The spectral gap from a supersymmetric partner

(a) On the line let W = −(1/4)e^(−x) − 2 + (1/2)e^x and H₋ = −d²/dx² + W² − W′. Bound the gap Δ above its ground state.
(b) As in (a), with W = −3e^(−x) − 2 + (1/2)e^x.

Bounds are rounded outwards (lower ones down, upper ones up). Percentages come from the rounded numbers as printed.

(a) With Q = d/dx + W, H₋ = Q†Q annihilates the normalizable exp(−∫W). QQ† has the same spectrum without that zero, so Δ is the lowest level of H = QQ† = −d²/dx² + V, with V = W² + W′. Put y = e^(−x) > 0, so that y′ = −y and V = y²/16 + 5y/4 + 15/4 − 3/(2y) + 1/(4y²).

As H = H₋ + 2W′ and
  y(2W′ − 7/5) = y²/2 − 7y/5 + 1 = (1/2)(y − 7/5)² + 1/50 ≥ 0
the Bakry–Émery bound is Δ ≥ 7/5 = 1.4.

For real w(x), integrating ‖ψ′ + wψ‖² by parts gives H = A†A + U, with A = d/dx + w and U = V + w′ − w². As A†A ≥ 0, Δ ≥ inf U, and a number lies under U if the difference can be written with no negative term.

With w = a/y, U = y²/16 + 5y/4 + 15/4 + (a − 3/2)/y + (1/4 − a²)/y², and inf U is largest near a = 0.154. For w = 1/(4y),
  w′ = 1/(4y) and w² = 1/(16y²)
  U = y²/16 + 5y/4 + 15/4 − 5/(4y) + 3/(16y²)
  y²(U − 2) = y⁴/16 + 5y³/4 + 7y²/4 − 5y/4 + 3/16 = (y − 1/3)²(y²/16 + 31y/24 + 131/576) + (1369/576)(y − 29/111)² ≥ 0
so Δ ≥ 2.

With w = b + a/y, U = y²/16 + 5y/4 + 15/4 − b² + (−2ab + a − 3/2)/y + (1/4 − a²)/y², and inf U is largest near a = 0.500 and b = −1.22. For w = 1/(2y) − 5/4,
  w′ = 1/(2y) and w² = 25/16 − 5/(4y) + 1/(4y²)
  U = y²/16 + 5y/4 + 35/16 + 1/(4y)
  y(U − 53/16) = y³/16 + 5y²/4 − 9y/8 + 1/4 = (y − 1/2)²(y/16 + 47/128) + (121/128)(y − 9/22)² ≥ 0
so Δ ≥ 53/16 > 3.31.

With w = ky + b + a/y, U = (1/16 − k²)y² + (−2bk − k + 5/4)y − 2ak − b² + 15/4 + (−2ab + a − 3/2)/y + (1/4 − a²)/y², and inf U is largest near a = 0.500, b = −1.15 and k = −0.250. For w = −y/4 − 7/6 + 1/(2y),
  w′ = y/4 + 1/(2y) and w² = y²/16 + 7y/12 + 10/9 − 7/(6y) + 1/(4y²)
  U = 11y/12 + 95/36 + 1/(6y)
  y(U − 41/12) = 11y²/12 − 7y/9 + 1/6 = (49/54)(y − 3/7)² + y²/108 ≥ 0
so Δ ≥ 41/12 > 3.41.

No orthogonality is needed for an upper bound on the partner. Take ψ = φ = y² e^(−4y), so that ψ′/φ = 4y − 2. Averaging over the normalized φ², ⟨yⁿ⁺¹⟩/⟨yⁿ⟩ = (n + 4)/8, so ⟨1/y²⟩ = 32/3, ⟨1/y⟩ = 8/3, ⟨y⟩ = 1/2 and ⟨y²⟩ = 5/16. Then
  kinetic = ⟨16y² − 16y + 4⟩ = 5 − 8 + 4 = 1
  potential = ⟨y²/16 + 5y/4 + 15/4 − 3/(2y) + 1/(4y²)⟩ = 5/256 + 5/8 + 15/4 − 4 + 8/3 = 2351/768
and Δ ≤ 1 + 2351/768 = 3119/768 < 4.07.

So 3.41 ≤ Δ ≤ 4.07, a gap of 18% of Δ itself. Numerically (uncertified) Δ ≈ 3.571. On the same scale the lower bounds 1.40, 2.00, 3.31 and 3.41 miss it by 61%, 44%, 7.3% and 4.5%, and the upper by 14%.

(b) Put y = e^(−x) > 0, so that y′ = −y and V = 9y² + 15y + 1 − 3/(2y) + 1/(4y²).

As H = H₋ + 2W′ and
  y(2W′ − 39/8) = 6y² − 39y/8 + 1 = 6(y − 13/32)² + 5/512 ≥ 0
the Bakry–Émery bound is Δ ≥ 39/8 > 4.87.

With w = b + a/y, U = 9y² + 15y + 1 − b² + (−2ab + a − 3/2)/y + (1/4 − a²)/y², and inf U is largest near a = 0.500 and b = −2.10. For w = 1/(2y) − 2,
  w′ = 1/(2y) and w² = 4 − 2/y + 1/(4y²)
  U = 9y² + 15y − 3 + 1/y
  y(U − 21/4) = 9y³ + 15y² − 33y/4 + 1 = 9y(y − 1/4)² + (39/2)(y − 47/208)² + 29/6656 ≥ 0
so Δ ≥ 21/4 = 5.25.

With w = ky + b + a/y, U = (9 − k²)y² + (−2bk − k + 15)y − 2ak − b² + 1 + (−2ab + a − 3/2)/y + (1/4 − a²)/y², and inf U is largest near a = 0.500, b = −1.48 and k = −3.00. For w = −3y − 3/2 + 1/(2y),
  w′ = 3y + 1/(2y) and w² = 9y² + 9y − 3/4 − 3/(2y) + 1/(4y²)
  U = 9y + 7/4 + 1/(2y)
  y(U − 119/20) = 9y² − 21y/5 + 1/2 = 9(y − 7/30)² + 1/100 ≥ 0
so Δ ≥ 119/20 = 5.95.

Take ψ = φ = y⁴ e^(−15y), so that ψ′/φ = 15y − 4. Averaging over the normalized φ², ⟨yⁿ⁺¹⟩/⟨yⁿ⟩ = (n + 8)/30, so ⟨1/y²⟩ = 150/7, ⟨1/y⟩ = 30/7, ⟨y⟩ = 4/15 and ⟨y²⟩ = 2/25. Then
  kinetic = ⟨225y² − 120y + 16⟩ = 18 − 32 + 16 = 2
  potential = ⟨9y² + 15y + 1 − 3/(2y) + 1/(4y²)⟩ = 18/25 + 4 + 1 − 45/7 + 75/14 = 1627/350
and Δ ≤ 2 + 1627/350 = 2327/350 < 6.65.

So 5.95 ≤ Δ ≤ 6.65, a gap of 11% of Δ itself. Numerically (uncertified) Δ ≈ 6.340. On the same scale the lower bounds 4.87, 5.25 and 5.95 miss it by 23%, 17% and 6.2%, and the upper by 4.9%.